Bounds on the charge gap of a C₁₆H₁₄ hydrocarbon with two hexagons in the Hubbard model

The molecule is C₁₆H₁₄, with the SMILES C=C(C=Cc1ccccc1)c1ccccc1. Its 16 carbons, numbered in that order, have one π orbital each, and the 17 bonds are 1–2–…–10, 11–12–13–14–15–16, 2–11, 5–10 and 11–16. The Hamiltonian is H = −Σ tᵢⱼhᵢⱼ + U Σ nᵢ↑nᵢ↓, where hᵢⱼ = Σσ (c†ᵢσ cⱼσ + h.c.) hops along a bond. The hopping tᵢⱼ is 1.1 on 1–2 and 3–4, 0.9 on 2–3, 2–11 and 4–5, and 1 on the other bonds, with U = 1.5.

E(N) is the lowest energy of this finite lattice model with N π electrons and any spin. We bound Δ = E(17) + E(15) − 2E(16), the model's ionization energy less its electron affinity.

Bounds are rounded outwards (lower ones down, upper ones up). Differences and percentages come from the printed numbers.

The Hückel levels are ±2.207, ±2.092, ±1.688, ±1.297, ±1 (twice), ±0.880 and ±0.544, so 16 free electrons close a shell below a gap of 1.088. The graph is bipartite, so particle–hole symmetry gives E(17) = E(15) + 1.5.

energy | N = 15 | N = 16 | N = 17 | second difference
free electrons | −20.872 | −21.416 | −20.872 | 1.088
least interaction energy | 0 | 0 | 1.5 | 1.5
best determinant found (upper bounds) | −15.644 | −15.416 | −14.144 | 1.044
matrix-product state (upper bounds) | −16.203 | −16.051 | −14.703 | 1.196

To prove Δ > 0, lower bounds on E(15) and E(17) must add up to more than 2×(−16.051) = −32.102. For each N we minimize ⟨H⟩ over moments for which ⟨A†B⟩ is a positive semidefinite matrix and ⟨A†(Σnᵢ − N)⟩ = 0, averaging over the four permutations of the atoms that preserve H, and verify the dual solution in interval arithmetic. For N = 15 and 17 every multiplet has a member with total Sᶻ = ½, so that is fixed too. Rung 0 draws A and B from 1, cᵢσ, nᵢ, nᵢ↑nᵢ↓, cᵢ↑cᵢ↓ and the spins Sᵢ, and each later rung adds a family, all together with adjoints, spin-rotated images and i ↔ j.

rung | added | most moments | seconds | E(15) ≥ | E(16) ≥ | E(17) ≥ | Δ ≥ | Δ ≤
0 | – | 960 | 1.9 | −20.872 | −21.417 | −19.372 | −8.142 | 11.928
1 | nᵢ↓cᵢ↑ on the 16 atoms | 1384 | 3.3 | −16.732 | −16.394 | −15.232 | 0.138 | 1.882
2 | Sᶻᵢcⱼ↑ + S⁻ᵢcⱼ↓ on the 17 bonds | 2899 | 21 | −16.434 | −16.201 | −14.934 | 0.734 | 1.496

Rung 1 is the first to prove Δ > 0. By the last, 16 electrons are favoured over both 15 and 17 for every chemical potential between −16.051 + 16.434 = 0.383 and −14.934 + 16.051 = 1.117. The last brackets on the three energies are 0.231, 0.150 and 0.231 wide, which makes that on Δ 0.762 wide, or 64% of the trial states' |Δ|.

Rung 2 gives these bounds when it is told less about the sector.

rung 2 with | E(15) ≥ | E(16) ≥ | E(17) ≥ | Δ ≥ | Δ ≤
no condition on Sᶻ | −16.482 | −16.201 | −14.982 | 0.638 | 1.496
only ⟨Σnᵢ⟩ = N | −16.482 | −16.201 | −14.982 | 0.638 | 1.496

These are some of the last rung's uncertified moments, with the symmetry-averaged trial states' in brackets.

moment | N = 15 | N = 16 | N = 17
⟨n₁⟩ | 0.844 (0.802) | 1.000 (1.000) | 1.157 (1.198)
⟨n₂⟩ | 0.905 (0.887) | 1.000 (1.000) | 1.095 (1.113)
⟨n₃⟩ | 0.895 (0.876) | 1.000 (1.000) | 1.105 (1.125)
⟨n₄⟩ | 0.879 (0.846) | 1.000 (1.000) | 1.121 (1.154)
⟨n₅⟩ | 0.940 (0.947) | 1.000 (1.000) | 1.060 (1.053)
⟨n₆⟩ | 0.944 (0.948) | 1.000 (1.000) | 1.056 (1.052)
⟨n₇⟩ | 0.968 (0.979) | 1.000 (1.000) | 1.032 (1.021)
Σ⟨nᵢ↑nᵢ↓⟩ | 2.466 (2.724) | 2.980 (3.150) | 3.466 (3.724)

For other values of U rung 2 gives:

U | E(15) | E(16) | E(17) | Δ ≥ | trial Δ | Δ ≤
1 | [−17.745, −17.630] | [−17.771, −17.697] | [−16.745, −16.630] | 0.904 | 1.134 | 1.282
2 | [−15.276, −14.905] | [−14.790, −14.548] | [−13.276, −12.905] | 0.544 | 1.286 | 1.770
4 | [−11.931, −10.956] | [−10.576, −9.953] | [−7.931, −6.956] | 0.044 | 1.994 | 3.240
8 | [−8.616, −7.173] | [−6.354, −5.609] | [−0.616, 0.827] | 1.986 | 4.872 | 6.362
16 | [−6.152, −4.772] | [−3.389, −2.911] | [9.848, 11.229] | 9.518 | 12.279 | 13.235